Frustration among ten commuting Pauli strings on five qubits

Each site has a spin ½ with Pauli matrices X, Y, Z, and a string is a product of these. Using the relations among its commuting terms, find the lowest eigenvalue E₀ of
  (a) H = X₁X₅ − X₁X₂Y₄ − Z₁Y₂Z₅ + Y₂Z₃Z₄ − Y₂X₃X₄ − X₂Y₃X₅ − X₂Y₄X₅ + X₁Z₂Z₃X₄ − Y₁Z₂Y₄Z₅ + Z₁X₃X₄Z₅
  (b) H = −Z₁X₅ − Y₃X₄ − Z₁Y₂Y₃ + Z₁Y₂X₄ + Y₁Z₂Y₅ − X₁Z₂Z₅ − Z₂X₃Y₄ − Y₂Y₃X₅ + Y₂X₄X₅ + X₂Z₃Y₄X₅
  (c) H = 2X₁Z₅ + X₃X₄ − X₁Y₂X₃ − 2X₁Y₂X₄ − 2Y₁X₂Y₅ − 2X₂Y₃Z₄ + 2Y₂X₃Z₅ − 2X₁Z₂Y₃Y₄ − 2X₁Z₂Z₃Z₄ − 2Y₁Z₃Y₄Y₅
  (d) H = −2Z₁Y₅ + 3Y₃Y₄ + 4Z₁Y₂Y₃ + 2Z₁Y₂Y₄ + 4Y₁X₂X₅ − 4X₂X₃X₄ − 4Y₂Y₃Y₅ − 2Y₁Z₂Y₄Z₅ − 3X₁X₃X₄Z₅ + 3Z₂Z₃X₄Y₅

(a) Give each string the sign that H favours: g₁ = −X₁X₅, g₂ = X₁X₂Y₄, g₃ = Z₁Y₂Z₅, g₄ = −Y₂Z₃Z₄, g₅ = Y₂X₃X₄, g₆ = X₂Y₃X₅, g₇ = X₂Y₄X₅, g₈ = −X₁Z₂Z₃X₄, g₉ = Y₁Z₂Y₄Z₅, g₁₀ = −Z₁X₃X₄Z₅. With the projectors uₖ = (1 − gₖ)/2,
  H = −10 + 2u₁ + 2u₂ + 2u₃ + 2u₄ + 2u₅ + 2u₆ + 2u₇ + 2u₈ + 2u₉ + 2u₁₀.

Where a product is −1, at least one factor is −1. Among the frustrated products are
  g₂g₄g₈ = (X₁Z₂Z₃X₄)(−X₁Z₂Z₃X₄) = −1, so u₂ + u₄ + u₈ ≥ 1
  g₃g₅g₁₀ = (Z₁X₃X₄Z₅)(−Z₁X₃X₄Z₅) = −1, so u₃ + u₅ + u₁₀ ≥ 1
With weights 2 and 2 they add up to 2u₂ + 2u₃ + 2u₄ + 2u₅ + 2u₈ + 2u₁₀ ≥ 4. No coefficient exceeds H's, so E₀ ≥ −10 + 4 = −6.

The strings g₁, g₂, g₃, g₄ and g₅ are independent, so some state has g₁ = g₄ = g₅ = 1, g₂ = g₃ = −1. In it
  g₆ = −g₁g₂g₄g₅ = 1
  g₇ = −g₁g₂ = 1
  g₈ = −g₂g₄ = 1
  g₉ = g₂g₃ = 1
  g₁₀ = −g₃g₅ = 1
It pays for g₂ and g₃, and has energy −10 + 2 + 2 = −6. The bounds meet, so E₀ = −6.

(b) Let g₁ = Z₁X₅, g₂ = Y₃X₄, g₃ = Z₁Y₂Y₃, g₄ = −Z₁Y₂X₄, g₅ = −Y₁Z₂Y₅, g₆ = X₁Z₂Z₅, g₇ = Z₂X₃Y₄, g₈ = Y₂Y₃X₅, g₉ = −Y₂X₄X₅, g₁₀ = −X₂Z₃Y₄X₅. Then
  H = −10 + 2u₁ + 2u₂ + 2u₃ + 2u₄ + 2u₅ + 2u₆ + 2u₇ + 2u₈ + 2u₉ + 2u₁₀.

Among the frustrated products are
  g₁g₅g₆ = (−X₁Z₂Z₅)(X₁Z₂Z₅) = −1, so u₁ + u₅ + u₆ ≥ 1
  g₂g₃g₄ = (Z₁Y₂X₄)(−Z₁Y₂X₄) = −1, so u₂ + u₃ + u₄ ≥ 1
  g₇g₈g₁₀ = (X₂Z₃Y₄X₅)(−X₂Z₃Y₄X₅) = −1, so u₇ + u₈ + u₁₀ ≥ 1
With weights 2, 2 and 2 they add up to 2u₁ + 2u₂ + 2u₃ + 2u₄ + 2u₅ + 2u₆ + 2u₇ + 2u₈ + 2u₁₀ ≥ 6, so E₀ ≥ −10 + 6 = −4.

The strings g₁, g₂, g₃, g₅ and g₇ are independent, so some state has g₁ = g₂ = g₅ = g₇ = 1, g₃ = −1. In it
  g₄ = −g₂g₃ = 1
  g₆ = −g₁g₅ = −1
  g₈ = g₁g₃ = −1
  g₉ = −g₁g₂g₃ = 1
  g₁₀ = −g₁g₃g₇ = 1
It pays for g₃, g₆ and g₈, and has energy −10 + 2 + 2 + 2 = −4. The bounds meet, so E₀ = −4.

(c) Let g₁ = −X₁Z₅, g₂ = −X₃X₄, g₃ = X₁Y₂X₃, g₄ = X₁Y₂X₄, g₅ = Y₁X₂Y₅, g₆ = X₂Y₃Z₄, g₇ = −Y₂X₃Z₅, g₈ = X₁Z₂Y₃Y₄, g₉ = X₁Z₂Z₃Z₄, g₁₀ = Y₁Z₃Y₄Y₅. Then
  H = −18 + 4u₁ + 2u₂ + 2u₃ + 4u₄ + 4u₅ + 4u₆ + 4u₇ + 4u₈ + 4u₉ + 4u₁₀.

Among the frustrated products are
  g₂g₃g₄ = (−X₁Y₂X₄)(X₁Y₂X₄) = −1, so u₂ + u₃ + u₄ ≥ 1
  g₄g₆g₈ = (−X₁Z₂Y₃Y₄)(X₁Z₂Y₃Y₄) = −1, so u₄ + u₆ + u₈ ≥ 1
  g₂g₅g₆g₁₀ = (−Y₁X₂X₃X₄Y₅)(X₂Y₃Z₄)(Y₁Z₃Y₄Y₅) = (−Y₁Z₃Y₄Y₅)(Y₁Z₃Y₄Y₅) = −1, so u₂ + u₅ + u₆ + u₁₀ ≥ 1
  g₃g₅g₈g₁₀ = (Z₁Z₂X₃Y₅)(X₁Z₂Y₃Y₄)(Y₁Z₃Y₄Y₅) = (−Y₁Z₃Y₄Y₅)(Y₁Z₃Y₄Y₅) = −1, so u₃ + u₅ + u₈ + u₁₀ ≥ 1
With weights 1, 3, 1 and 1 they add up to 2u₂ + 2u₃ + 4u₄ + 2u₅ + 4u₆ + 4u₈ + 2u₁₀ ≥ 6, so E₀ ≥ −18 + 6 = −12.

The strings g₁, g₂, g₃, g₅ and g₆ are independent, so some state has g₁ = g₃ = g₅ = g₆ = 1, g₂ = −1. In it
  g₄ = −g₂g₃ = 1
  g₇ = g₁g₃ = 1
  g₈ = g₂g₃g₆ = −1
  g₉ = g₃g₆ = 1
  g₁₀ = −g₂g₅g₆ = 1
It pays for g₂ and g₈, and has energy −18 + 2 + 4 = −12. The bounds meet, so E₀ = −12.

(d) Let g₁ = Z₁Y₅, g₂ = −Y₃Y₄, g₃ = −Z₁Y₂Y₃, g₄ = −Z₁Y₂Y₄, g₅ = −Y₁X₂X₅, g₆ = X₂X₃X₄, g₇ = Y₂Y₃Y₅, g₈ = Y₁Z₂Y₄Z₅, g₉ = X₁X₃X₄Z₅, g₁₀ = −Z₂Z₃X₄Y₅. Then
  H = −31 + 4u₁ + 6u₂ + 8u₃ + 4u₄ + 8u₅ + 8u₆ + 8u₇ + 4u₈ + 6u₉ + 6u₁₀.

Among the frustrated products are
  g₁g₃g₇ = (−Y₂Y₃Y₅)(Y₂Y₃Y₅) = −1, so u₁ + u₃ + u₇ ≥ 1
  g₂g₃g₄ = (Z₁Y₂Y₄)(−Z₁Y₂Y₄) = −1, so u₂ + u₃ + u₄ ≥ 1
  g₂g₅g₇g₈ = (Y₁X₂Y₃Y₄X₅)(Y₂Y₃Y₅)(Y₁Z₂Y₄Z₅) = (−Y₁Z₂Y₄Z₅)(Y₁Z₂Y₄Z₅) = −1, so u₂ + u₅ + u₇ + u₈ ≥ 1
  g₃g₅g₉g₁₀ = (−X₁Z₂Y₃X₅)(X₁X₃X₄Z₅)(−Z₂Z₃X₄Y₅) = (Z₂Z₃X₄Y₅)(−Z₂Z₃X₄Y₅) = −1, so u₃ + u₅ + u₉ + u₁₀ ≥ 1
  g₄g₆g₈g₉ = (Z₁Z₂X₃Z₄)(Y₁Z₂Y₄Z₅)(X₁X₃X₄Z₅) = (−X₁X₃X₄Z₅)(X₁X₃X₄Z₅) = −1, so u₄ + u₆ + u₈ + u₉ ≥ 1
With weights 4, 3, 3, 1 and 1 they add up to 4u₁ + 6u₂ + 8u₃ + 4u₄ + 4u₅ + u₆ + 7u₇ + 4u₈ + 2u₉ + u₁₀ ≥ 12, so E₀ ≥ −31 + 12 = −19.

The strings g₁, g₂, g₃, g₅ and g₆ are independent, so some state has g₁ = g₂ = g₅ = g₆ = 1, g₃ = −1. In it
  g₄ = −g₂g₃ = 1
  g₇ = −g₁g₃ = 1
  g₈ = g₁g₂g₃g₅ = −1
  g₉ = g₁g₅g₆ = 1
  g₁₀ = −g₁g₃g₆ = 1
It pays for g₃ and g₈, and has energy −31 + 8 + 4 = −19. The bounds meet, so E₀ = −19.